Building the Kantorovich potential of five electrons on 9 sites of a face-centred cubic lattice

A finite lattice model has five electrons, at most two per site. With coordinates in units of 1/√2, the sites are A (2,1,0), B (0,0,1), C (2,0,1), D (1,1,1), E (3,1,1), F (1,0,2), G (2,1,2), H (2,0,3), J (1,1,3). The Coulomb pair energy 120/r is rounded to w = 120, 85, 69, 60, 54 at squared distances r² = 1, 2, 3, 4, 5. A pair on one site has w = 360. The mean occupations are ρ = A 0.2, B 1, C 0.3, D 0.4, E 1, F 0.5, G 0.7, H 0.5, J 0.4. A plan is a mixture of configurations (lists of occupied sites) with these means, and V is the least mean repulsion of any plan. No quantum state with these occupations has less.

The pair energies are
    A   B   C   D   E   F   G   H   J
A 360  69 120 120 120  69  85  54  54
B     360  85 120  54 120  69  60  69
C         360 120 120 120 120  85  69
D             360  85 120 120  69  85
E                 360  69 120  69  60
F                     360 120 120 120
G                         360 120 120
H                             360 120
J                                 360

Given any potential u on the sites, call a configuration's repulsion minus its sum of u its net energy. If c is the lowest of the 882 net energies, averaging gives V ≥ c + Σ u_i ρ_i. Start from u = 0. The lowest configuration is ABEHJ, so V ≥ c = 69 + 120 + 54 + 54 + 54 + 60 + 69 + 69 + 60 + 120 = 729.

If every lowest configuration has at most k electrons in a set S, but ρ(S) > k, raising u on S by δ gains δ(ρ(S) − k), until a fuller configuration ties. Each step scans many sets for an S with a large gain. It lists the configurations that are lowest, then one that ties with them soonest and its present net energy.
1. S = CDEFG has ρ = 2.9 but gets 1 from ABEHJ. BCEHJ has 2 there, at 791, so δ = 62. Now u = (0, 0, 62, 62, 62, 62, 62, 0, 0), c = 667, V ≥ 846.8.
2. S = G has ρ = 0.7 but gets none from ABEHJ, BCEHJ, BDEHJ. ABEGH has 1 there, at 820 − 62 − 62 = 696, so δ = 29. Now u = (0, 0, 62, 62, 62, 62, 91, 0, 0), c = 667, V ≥ 867.1.
3. S = F has ρ = 0.5 but gets none from ABEGH, ABEGJ, ABEHJ, BCEHJ, BDEHJ. ABEFG has 1 there, at 895 − 62 − 62 − 91 = 680, so δ = 13. Now u = (0, 0, 62, 62, 62, 75, 91, 0, 0), c = 667, V ≥ 873.6.
4. S = CDF has ρ = 1.2 but gets at most 1 from ABEFG, ABEFH, ABEFJ, ABEGH, ABEGJ, ABEHJ, BCEHJ, BDEHJ. BCDEH has 2 there, at 867 − 62 − 62 − 62 = 681, so δ = 14. Now u = (0, 0, 76, 76, 62, 89, 91, 0, 0), c = 653, V ≥ 876.4.
5. S = FGHJ has ρ = 2.1 but gets at most 2 from ABEFG, ABEFH, ABEFJ, BCDEH, BCDEJ, BCEHJ, BDEHJ. BEFGH has 3 there, at 921 − 62 − 89 − 91 = 679, so δ = 26. Now u = (0, 0, 76, 76, 62, 115, 117, 26, 26), c = 601, V ≥ 879.
6. S = CDG has ρ = 1.4 but gets at most 1 from ABEFG, ABEFH, ABEFJ, BCEHJ, BDEHJ, BEFGH, BEFGJ. BCEGJ has 2 there, at 886 − 76 − 62 − 117 − 26 = 605, so δ = 4. Now u = (0, 0, 80, 80, 62, 115, 121, 26, 26), c = 597, V ≥ 880.6.
7. S = BCDF has ρ = 2.2 but gets 2 from ABEFG, BCEGJ, BCEHJ, BDEGH, BDEHJ, BEFGH, BEFGJ. BCEFJ has 3 there, at 886 − 80 − 62 − 115 − 26 = 603, so δ = 6. Now u = (0, 6, 86, 86, 62, 121, 121, 26, 26), c = 585, V ≥ 881.8.

The lowest configurations can now be mixed into ρ, and such a plan attains the bound:
probability | configuration | repulsion | sum of u
0.4 | BDEGH | 120 + 54 + 69 + 60 + 85 + 120 + 69 + 120 + 69 + 120 = 886 | 301
0.2 | ABEFG | 69 + 120 + 69 + 85 + 54 + 120 + 69 + 69 + 120 + 120 = 895 | 310
0.2 | BCEFJ | 85 + 54 + 120 + 69 + 120 + 120 + 69 + 69 + 60 + 120 = 886 | 301
0.1 | BCEHJ | 85 + 54 + 60 + 69 + 120 + 85 + 69 + 69 + 60 + 120 = 791 | 206
0.1 | BEFGJ | 54 + 120 + 69 + 69 + 69 + 120 + 60 + 120 + 120 + 120 = 921 | 336
Hence V = 0.4·886 + 0.2·895 + 0.2·886 + 0.1·791 + 0.1·921 = 881.8, which is 720.15 below the mean field, ½Σ_ij w_ij ρ_i ρ_j = 1601.95. Relative to that 720.15, the gap was 21% initially, 2.0% after step 2, 0.75% after step 4 and 0.17% after step 6.

A state with this density exceeds V by its mean net energy above c. The next configurations are CDEFJ (2 above), ABEFH (4 above), ABEFJ (4 above), CDEFH (11 above), CDEHJ (11 above) and DEFGH (11 above), which ties with one other. So any state with this density, quantum or classical, whose repulsion is at most 882 has at least 90% of its probability on the nine lowest ones.